A dilute three-dimensional Bose gas with two repulsive steps

Spinless bosons fill space, with ħ = mass = 1 and a pair potential v(r) that is 100 up to r = 0.8, 2.25 up to r = 1 and 0 beyond. We bound the ground-state energy per particle, e, in the thermodynamic limit, at the densities n = 0.0005, n = 5×10⁻⁷, n = 5×10⁻⁹ and n = 10⁻²⁰.

Bounds on e are rounded outwards (lower ones down, upper ones up), and the gaps between them come from the printed numbers. Each k² is rounded down.

Solve ∇²f = vf outwards, with sinh(κr)/r and cosh(κr)/r, κ = √v: κ = 10 gives f′/f = 8.750 at r = 0.8 and κ = 1.5 gives f′/f = 2.5475 at r = 1. Matching 1 − a/r gives the scattering length a = 2.5475/3.5475 = 0.71811. Energies marked * are in units of the dilute limit, 2πna. The mean field would give e* ≤ 24.276.

Dyson's lemma. If −∇²f + vf = k²f has f > 0 and f′ ≥ 0 up to R, then integrating along rays in the other particles' Voronoi cells gives H ≥ k²X/2, where X counts the particles with a neighbour within R. The others form a packing, so their share is at most √2/(nR³) (Hales), and e ≥ k²(1 − share)/2.

From above, take such an f with f′(b) just above 0, scaled to 1 from b on. Its product over pairs has e = (n/2)∫g(v − ½∇²ln f) (Jackson–Feenberg). The bracket is nonnegative, and as f ≤ 1 the pair distribution obeys g ≤ f²/(1 − h)², with h = n∫(1 − f²). So e ≤ e₂/(1 − h)², where e₂ = (n/2)∫(f′² + vf²).

Quantity | n = 0.0005 | n = 5×10⁻⁷ | n = 5×10⁻⁹ | n = 10⁻²⁰
na³ | 0.000185 | 1.85×10⁻⁷ | 1.85×10⁻⁹ | 3.70×10⁻²¹
R | 17 | 180 | 860 | 7×10⁶
k² | 0.000474 | 3.72×10⁻⁷ | 3.39×10⁻⁹ | 6.28×10⁻²¹
packed share | 0.576 | 0.485 | 0.4447 | 0.4123
e* ≥ | 0.0445 | 0.0424 | 0.0417 | 0.0408
b | 6 | 60 | 300 | 2×10⁶
h | 0.03466 | 0.00329 | 0.000813 | 7.22×10⁻⁸
e₂* | 1.16341 | 1.0145 | 1.0029 | 1.0000
e* ≤ | 1.2485 | 1.0213 | 1.0046 | 1.0001

Cells (Lieb–Yngvason). In Neumann cells of side ℓ, keep a share η of the kinetic energy, with gap Δ = ηπ²/(2ℓ²), and turn the rest into UX, with U = (1 − η)k²/2. In the constant state |0⟩ of p particles, let q be the chance that a pair is within R, and q₀ ≤ 1 its value without walls. Then ⟨X⟩ ≥ x = p(q/q₀)(1 − (1 − q₀)^(p−1)), and counting pairs gives ⟨X²⟩/⟨X⟩ ≤ w = min(p, p(p − 1)q[2 + (p − 2)(4q₀ + (p − 3)q)]/x). Since X ≥ X|0⟩⟨0|X/⟨X⟩, the cell's energy Eₚ is at least the smaller root of E² − (Δ + Uw)E + ΔUx, and E₁ = 0. If Eₚ ≥ μp − c up to a p at which Eₚ ≥ μp, superadditivity extends that to all p, and e ≥ μ − c/(nℓ³). The tables show a few p, and their x, w and Eₚ* use unrounded inputs.

n = 0.0005: ℓ = 16, R = 6.5, k² = 0.00969 and η = 0.52 give Δ* = 4.44, U* = 1.03 and q = 0.1694. Take μ* = 0.2434.
p | 2 | 4 | 6
x | 0.3389 | 1.516 | 2.924
w | 2.000 | 4.000 | 6.000
Eₚ* | 0.2481 | 0.9063 | 1.461
Eₚ* − μ*p | −0.2387 | −0.0673 | 0.0006
The worst of all p ≤ 6 is p = 1, so e* ≥ 0.2434 − 0.2434/2.048, which certifies 0.124.

n = 5×10⁻⁷: ℓ = 190, R = 56, k² = 0.0000125 and η = 0.33 give Δ* = 20.0, U* = 1.86 and q = 0.07514. Take μ* = 0.5142.
p | 2 | 3 | 9 | 14
x | 0.1503 | 0.4266 | 3.761 | 7.564
w | 2.000 | 2.567 | 9.000 | 14.00
Eₚ* | 0.2376 | 0.6570 | 4.310 | 7.248
Eₚ* − μ*p | −0.7908 | −0.8856 | −0.3178 | 0.0492
The worst of all p ≤ 14 is p = 3, so e* ≥ 0.5142 − 0.8856/3.4295, which certifies 0.255.

n = 5×10⁻⁹: ℓ = 1100, R = 200, k² = 2.71×10⁻⁷ and η = 0.23 give Δ* = 41.6, U* = 4.62 and q = 0.02034. Take μ* = 0.7137.
p | 2 | 3 | 6 | 12 | 17
x | 0.04068 | 0.1205 | 0.5802 | 2.371 | 4.601
w | 2.000 | 2.127 | 2.784 | 5.478 | 9.357
Eₚ* | 0.1544 | 0.4547 | 2.132 | 7.700 | 12.17
Eₚ* − μ*p | −1.273 | −1.6864 | −2.1502 | −0.8644 | 0.0371
The worst of all p ≤ 17 is p = 6, so e* ≥ 0.7137 − 2.1502/6.655, which certifies 0.390.

n = 10⁻²⁰: ℓ = 2.5×10⁷, R = 790000, k² = 4.36×10⁻¹⁸ and η = 0.025 give Δ* = 4370, U* = 47.1 and q = 0.0001275. Take μ* = 1.7841.
p | 2 | 77 | 155 | 396 | 636
x | 0.0002551 | 0.7426 | 3.013 | 19.44 | 49.40
w | 2.000 | 2.761 | 5.098 | 22.53 | 55.79
Eₚ* | 0.011762 | 34.232 | 138.74 | 878.99 | 2059.7
Eₚ* − μ*p | −3.556438 | −103.1437 | −137.7955 | 172.4864 | 925.0124
The worst of all p ≤ 636 is p = 155, so e* ≥ 1.7841 − 137.7955/156.25, which certifies 0.902.

Result | n = 0.0005 | n = 5×10⁻⁷ | n = 5×10⁻⁹ | n = 10⁻²⁰
e* ≥, cells reoptimized for Temple's Ux(Δ − Uw)/(Δ − Ux) | 0.0703 | 0.232 | 0.346 | 0.901
best gap/upper bound | 90% | 75% | 61% | 9.8%